When do the charges 9 and −10 bind the state (2,0,1)?

An electron in ℝ³ has H = −½Δ − 9/r_A + 10/r_B in atomic units, with A and B fixed R apart. In ξ = (r_A+r_B)/R and η = (r_B−r_A)/R, that state has axial angular momentum m = 1, 2 nodes in ξ and no node in η. We enclose the critical distance R* beyond which its energy E is negative.

Bounds are rounded outwards (lower ones down, upper ones up). Gaps and percentages come from the printed bounds, and the last table's shares are rounded down.

Far apart it is A's n = 4 parabolic state with n₁ = 2 and n₂ = 0, and E ≈ −81/32 + 10/R − 40/(3R²), whose first two terms cancel at R = 320/81. By scaling, a level once bound stays so as R grows. At zero energy, 2r_Ar_B·H splits into X = −∂(ξ²−1)∂ + 1/(ξ²−1) + Rξ and Y = −∂(1−η²)∂ + 1/(1−η²) − 19Rη. The state is bound exactly when X's third eigenvalue α and Y's lowest β have α + β < 0.
Put κ² = 2R and x = κ(ξ−1). Expand in Laguerre functions, f = √x e^(−x/2) Σ cₖLₖ⁽¹⁾(x), whose squared norms go as the binomials C(k+1,1). X is the diagonal κ(2k+2) + κ²/2 + ¼, plus D†D with D = x d/dx + ½, minus 0.5κ/(x+2κ). D†D is a sum of squares, Σ ¼C(k+1,1)[k·cₖ₋₁ − (k+2)cₖ₊₁]². The last term is −1/4 plus more squares, since f²x/(x+2κ) is the minimum of (f−d)² + xd²/(2κ) over a second series d with coefficients dₖ. On series Σ (2l+1)uₗPₗ⁽¹⁾(η) of associated Legendre functions, Y has the form Σ C(l+1,2)[(2l+1)(l²+l−19R)uₗ² + 19R(l+2)(uₗ−uₗ₊₁)²]. Dropping squares lowers every eigenvalue, setting coefficients to zero raises it, and the negative pivots of Gaussian elimination count a form's negative eigenvalues. Forms are shown rounded, but their pivots come from the exact ones.

Take κ = 1.6, so R = 1.28, and drop the squares that reach k ≥ 4 or l ≥ 5. X − 12 leaves a tail ≥ 5.28 and
−7.52c₀² − 8.64c₁² − 3.36c₂² + 8.32c₃² + 0.25(2c₁)² + 0.5(c₀ − 3c₂)² + 0.75(2c₁ − 4c₃)² + 0.25(c₀ − d₀)² + 0.5(c₁ − d₁)² + 0.75(c₂ − d₂)² + (c₃ − d₃)² + 0.1563(d₀ − d₁)² + 0.4688(d₁ − d₂)² + 0.9375(d₂ − d₃)²,
with the pivots 0.406 (d₀), −6.92 (c₀), 1.07 (d₁), −4.37 (c₁), 1.96 (d₂), 1.93 (c₂), 1.42 (d₃), 29.0 (c₃), so α ≥ 12. Y + 12 leaves a tail ≥ 17.6 and this matrix:
l | diagonal | to l+1 | pivot
1 | 42 | −72.96 | 42.0
2 | 270 | −291.8 | 143
3 | 1008 | −729.6 | 413
4 | 1421 | – | 133
With no negative pivot, β ≥ −12, so R* ≥ 1.28.

Take κ = 2, so R = 2, and zero the coefficients with k ≥ 4 or l ≥ 5. X − 20 leaves the form
−14c₀² − 20c₁² − 18c₂² − 8c₃² + 0.25(2c₁)² + 0.5(c₀ − 3c₂)² + 0.75(2c₁ − 4c₃)² + (3c₂)² + 1.25(4c₃)² + 0.25(c₀ − d₀)² + 0.5(c₁ − d₁)² + 0.75(c₂ − d₂)² + (c₃ − d₃)² + 0.125(d₀ − d₁)² + 0.375(d₁ − d₂)² + 0.75(d₂ − d₃)² + 1.25d₃²,
with the pivots 0.375 (d₀), −13.4 (c₀), 0.959 (d₁), −15.8 (c₁), 1.73 (d₂), −3.90 (c₂), 2.70 (d₃), 26.9 (c₃), so α < 20. Y + 20 leaves this matrix:
l | diagonal | to l+1 | pivot
1 | 66 | −114 | 66.0
2 | 390 | −456 | 193
3 | 1344 | −1140 | 267
4 | 3600 | – | −1265
With one negative pivot, β < −20, so R* < 2.

With R tuned, longer cuts close in on R*:
Laguerre terms | Legendre terms | R* ≥ | R* < | gap/R* | time
4 | 2 | 0.81 | 3.16 | 141% | 9 ms
4 | 4 | 1.35 | 1.82 | 28% | 8 ms
6 | 6 | 1.610 | 1.683 | 4.4% | 10 ms
9 | 6 | 1.6623 | 1.6662 | 0.23% | 20 ms
13 | 8 | 1.665388 | 1.665447 | 0.0035% | 30 ms
19 | 8 | 1.6654279 | 1.6654313 | 0.00020% | 40 ms
19 | 10 | 1.66543046 | 1.66543096 | 3.0×10⁻⁵% | 40 ms
The estimate 320/81 was 137% too large.

Past 1.67, separation at E < 0 encloses the energy:
R | E | share of −81/32, at least | large-R series
1.8 | [−0.0368, −0.0367] | 1.4% | −1.09
2.2 | [−0.172, −0.171] | 6.7% | −0.741
2.7 | [−0.356, −0.355] | 14% | −0.657
3.3 | [−0.565, −0.564] | 22% | −0.725
5 | [−1.02, −1.01] | 39% | −1.06
8.3 | [−1.51, −1.50] | 59% | −1.52